Bose–Hubbard model on the square lattice at fixed chemical potential: moment bootstrap

Each site of the infinite square lattice holds any number of bosons, n = b†b. A site has 4 neighbours.
H = −Σ_⟨ij⟩ (b_i†b_j + h.c.) + 6 Σ n_i(n_i − 1) − 2 Σ n_i.
Bound e, the lowest energy per site over all particle numbers.

Bounds and proved ranges are rounded outwards (lower ends down, upper ends up). Gaps come from the rounded bounds.

For a first lower bound, dropping (b_i − b_j)†(b_i − b_j) ≥ 0 from every bond leaves 6n(n − 1) − 6n on each site. For n = 0, 1, 2, … this convex function starts 0, −6, 0, 18, so e ≥ −6.

Trial states give the upper bounds −2.936 from a mean-field product with ⟨n⟩ = 0.85 and |⟨b⟩| = 0.75; −2.997 from a product of clusters of 4 sites.

The bootstrap works with the moments of a large periodic lattice's ground state, which stays a ground state when averaged over the space group, complex conjugation and the global phase. Let 1 be a neighbour of site 0, and average over the choices. Then
e = −2⟨n⟩ + 6⟨b†²b²⟩ − 4⟨b₀†b₁⟩.
Minimizing this under constraints that the ground state obeys gives a lower bound. For any operators O, the matrix ⟨O†O′⟩ is positive (positivity), and ⟨[H, O]⟩ = 0 (stationarity). As no O can lower the energy, the matrix G(O, O′) = ½⟨O†[H, O′] + O′†[H, O]⟩ is positive too (stability). For example,
G(b, b) = 2⟨n⟩ − 12⟨b†²b²⟩ + 4⟨b₀†b₁⟩
G(b†, b†) = −2 + 22⟨n⟩ + 12⟨b†²b²⟩ − 4⟨b₀†b₁⟩
G(n, n) = 4⟨b₀†b₁⟩
G(b², b²) = −8⟨b†²b²⟩ − 24⟨b†³b³⟩ + 8⟨b₀†²b₀b₁⟩
G(b†b², b†b²) = −10⟨b†²b²⟩ − 34⟨b†³b³⟩ − 12⟨b†⁴b⁴⟩ + 8⟨b₀†²b₀b₁⟩ + 4⟨b₀†³b₀²b₁⟩
G(b†², b†²) = 16 + 176⟨n⟩ + 152⟨b†²b²⟩ + 24⟨b†³b³⟩ − 16⟨b₀†b₁⟩ − 8⟨b₀†²b₀b₁⟩
G(b, b†b²) = −10⟨b†²b²⟩ − 12⟨b†³b³⟩ + 4⟨b₀†²b₀b₁⟩

The first rung is positivity for the operators 1, b₀², b₀³, and b, b† and n on site 0 and its 4 neighbours. Later rungs add stationarity and stability, which grow with the moments in use, and these groups of operators with their adjoints (not counting any that the first rung has):
hops (8 operators): b_i†b_j, n_j on bonds at site 0
far (40 operators): b within three steps
two-step (28 operators): b_i†b_k for two-step paths that contain site 0
cubics (42 operators): b_i, n_i b_i, n_i b_j, b_i†b_j² on the hops' bonds
pairs (17 operators): b_i², b_i b_j there
quartics (25 operators): b_i†²b_i², b_i†²b_i b_j, n_i n_j there
integers: ⟨O†(n₀ − m)(n₀ − m − 1)O′⟩ is positive, for m = 0…3 and O of degree 2 or less
Each dual certificate is checked in interval arithmetic. Its residual is controlled by a priori bounds ⟨b†ᵏbᵏ⟩ ≤ 1.5, 0.75, 0.44, 0.31, … for k = 1, 2, …, which follow from G(bᵏ, bᵏ) ≥ 0.

Each row keeps the earlier constraints. Where there was a choice, the first column shows the gap that each candidate would leave, and the best was taken. Gaps to −2.997 are relative to the size of the best trial state's hopping energy, which is 2.29.
gap if added | added | moments | largest matrix | e ≥ | gap | seconds (other candidates excluded)
– | first rung | 9 | 6 | −6.001 | 131% | 0.02
– | stationarity and stability | 14 | 6 | −6.001 | 131% | 0.03
hops 33%, far 131%, two-step 78%, cubics 28%, pairs 131%, quartics 127%, integers 131% | cubics | 56 | 26 | −3.636 | 28% | 0.06
hops 22%, far 24%, two-step 24%, pairs 25%, quartics 23%, integers 22% | integers | 80 | 26 | −3.501 | 22% | 0.07
hops 19%, far 16%, two-step 19%, pairs 22%, quartics 20% | far | 146 | 46 | −3.367 | 16% | 0.2
hops 16%, two-step 16%, pairs 14%, quartics 14% | quartics | 175 | 46 | −3.322 | 14% | 0.2
hops 12%, two-step 12%, pairs 13% | hops | 541 | 46 | −3.269 | 12% | 1
two-step 9.5%, pairs 12% | two-step | 592 | 67 | −3.215 | 9.5% | 2
– | pairs | 592 | 67 | −3.215 | 9.5% | 2
The last rung has 66 stationarity equations. Its gap is 22% without stability, 13% without cubics, 12%* without quartics, 12% without hops, 12% without two-step, 12% without far, 9.8% without stationarity, 9.7% without integers and still 9.5% without pairs. An asterisk means that the solver stalled short of the optimum, and the entry is the best that was certified with those constraints or some of them.

Some optimal moments of the first and last rungs follow. They are uncertified, and quantities at an optimum use their unrounded values. Extremizing a moment on the last rung, with the energy held below the best trial state's, proves a range for it. A dash marks a first-rung moment that isn't in e.
moment | first rung | last rung | proved range
⟨n⟩ | 1.00 | 0.89 | 0.76 to 1.00
⟨b†²b²⟩ | 0.00 | 0.16 | 0.08 to 0.22
⟨b₀†b₁⟩ | 1.00 | 0.60 | 0.44 to 0.66
⟨n₀n₁⟩ | – | 0.74 | 0.52 to 0.96
⟨b†³b³⟩ | – | 0.011 | 0.001 to 0.018
At the last optimum, G(b, b†b²)² ≤ G(b, b) G(b†b², b†b²) reads 0.575² ≤ 2.25 × 0.479. The bounds leave open whether the density is exactly 1. Maximizing e under the same constraints, with no trial state, gives e ≤ −2.025. In all, −3.215 ≤ e ≤ −2.997. Fitted to the last rung's moments, the operator A ≈ b₀ + 2.22n₀b₀ − 0.43 Σ_j b_j + 0.032n₀ Σ_j b_j − 0.2 Σ_j n_j b_j has ⟨A†A⟩ = 0.0043 before rounding, against 0.89 for its first term alone, so its square is a nearly tight constraint.

With stationarity, stability, cubics, integers and far added, at other chemical potentials:
coefficient of Σ n | e ≥ | trial state's e | ⟨n⟩
1 | −1.06 | −0.86 | 0.41 to 0.74
−5 | −6.53 | −5.92 | 0.95 to 1.28
−8 | −10.36 | −9.54 | 1.13 to 1.60